Sum-rule bounds on the π polarizability of 3-cyanothiophene

3-Cyanothiophene, C₅H₃NS, is the planar ring S–CH–C(CN)–CH–CH, numbered 1 to 5 in that order, with C6–N7 on C3. The ring atoms lie on a circle in the yz plane, with z pointing from its centre to S1 and numbers increasing from +z towards +y, and outside bonds are radial. It has S1–C2 = 1.71, C2–C3 = 1.39, C3–C4 = 1.43, C4–C5 = 1.38, C5–S1 = 1.72, C3–C6 = 1.43, C6–N7 = 1.16 and C–H = 1.09 Å. Ĥ is the Coulomb Hamiltonian of 8 π electrons (48 more are frozen) in 7 orbitals: π₁² π₂² π₃² π₄² of Hartree–Fock (RHF) in cc-pVDZ, and the 3 virtual π combinations closest to the STO-3G space. Its rounded integrals define a finite-basis problem, not the continuum one. Energies are in Eh, with totals counted from E(RHF) = −643.049 Eh. The Fock levels are π₁ −0.568 (23% on C3), π₂ −0.488, π₃ −0.366 (42% on S1), π₄ −0.354 (30% on C2), π₅ 0.167 (40% on C2), π₆ 0.255 (37% on C4) and π₇ 0.423 (34% on C6). Percentages are uncertified weights of orbitals on atoms and, below, of vectors in excitations i → a of the RHF determinant (only the largest are listed).

ψ is the lowest of 490 ¹A′ states (in Cs). An excited state n, at ω above it, has strength s = |⟨n|Z|ψ⟩|², where Z sums the electrons' coordinates. Bound α_zz = 2Σs/ω, and likewise α_yy, in atomic units, from the sums m_k = Σsωᵏ, which are expectation values in ψ, and a sharp floor under ω. Bounds are rounded outwards. Widths are taken from the printed bounds; other table entries, intermediate steps and diagnostics use unrounded values.

Z takes ψ into 489 excited ¹A′ states, as 35% π₃ → π₅, 21% π₄ → π₅ and 21% π₄ → π₆. The lowest (53% π₃ → π₅) has ω ≥ Δ = 0.280. Both ψ and Δ come from an untimed diagonalization, and are then verified. The sums are m₀ = 6.31419, m₁ = 2.58611, m₂ = 1.12666 and m₃ = 0.529830. Putting every ω at Δ gives Unsöld's α_zz ≤ 2m₀/Δ = 12.628/0.280 < 45.2. The mean is a₁ = m₁/m₀ = 0.40957, so by convexity α_zz ≥ 12.628/0.40957 ≈ 30.8. With the variance b₁² = m₂/m₀ − a₁² ≈ 0.01068, the worst case is a 2×2 matrix with elements a₁, b₁ and a* that has one level at Δ. That needs a* = 0.280 + 0.01068/(0.40957 − 0.280) ≈ 0.362, so α_zz ≤ 12.628/(0.40957 − 0.01068/0.3625) ≈ 33.3. From m₃ the true element is a₂ ≈ 0.6040, and 12.628/(0.40957 − 0.01068/0.6040) ≈ 32.22 is a lower bound again. In general the sums through m_2k fix k Lanczos steps, and α_zz = 2m₀/(a₁ − b₁²/(a₂ − b₂²/…)). As the derivatives of 1/ω alternate in sign, this is too low when cut off after a_k (Gauss), and too high when closed by the a* that puts a pole at Δ (Radau):
k | a_k | b_k | a* | α_zz ≥ | ≤ | width/middle
1 | 0.4096 | 0.1034 | 0.3625 | 30.8 | 33.3 | 7.8%
2 | 0.6040 | 0.2542 | 0.5476 | 32.22 | 32.59 | 1.1%
3 | 0.9788 | 0.3980 | 0.6474 | 32.404 | 32.476 | 0.22%
4 | 1.068 | 0.4769 | 0.8203 | 32.441 | 32.459 | 0.055%
5 | 1.216 | 0.5410 | 1.019 | 32.4515 | 32.4558 | 0.013%

The 5 steps take 2 ms. At k = 2, Gauss puts the rounded strengths 5.320 at 0.365 and 0.994 at 0.649, and Radau 1.583 at 0.280, 4.533 at 0.436 and 0.199 at 0.846. The uncertified spectrum's main lines are 1.78 at 0.346 (65% π₄ → π₅), 1.39 at 0.383 (22% π₃ → π₅) and 1.38 at 0.457 (26% π₄ → π₆). Radau's pole at Δ gives 35% of its bound, and the real level 16% of α_zz. The upper side has 36% of the unrounded slack. The oscillator strengths sum to 2m₁ = 5.17, against 8 active electrons.

Y takes ψ into 489 excited ¹A′ states, as 29% π₄ → π₆, 21% π₃ → π₅ and 17% π₄ → π₅. The lowest (53% π₃ → π₅) has ω ≥ Δ = 0.280. Here m₀ = 3.890, so α_yy ≤ 7.780/0.280 ≈ 27.8, and then:
k | a_k | b_k | a* | α_yy ≥ | ≤ | width/middle
1 | 0.4362 | 0.08412 | 0.3253 | 17.83 | 18.78 | 5.2%
2 | 0.7498 | 0.2888 | 0.4765 | 18.23 | 18.36 | 0.71%
3 | 0.9634 | 0.3691 | 0.5598 | 18.283 | 18.305 | 0.12%

By each table's last row, the difference α_zz − α_yy lies in [14.1465, 14.1728], and its sign is settled at k = 1. At a frequency ν < 0.280, 2/ω becomes 1/(ω − ν) + 1/(ω + ν). At k = 5, the ν² coefficient of α_zz lies in [242.15, 243.02], and α_zz(ν) in:
ν | k = 1 | k = 2 | k = 5
0.084 | [32.1, 35.5] | [33.90, 34.51] | [34.268, 34.282]
0.17 | [37.2, 45.6] | [40.5, 43.0] | [41.78, 41.93]
0.25 | [49.1, 107.7] | [58.5, 87.3] | [67.5, 74.0]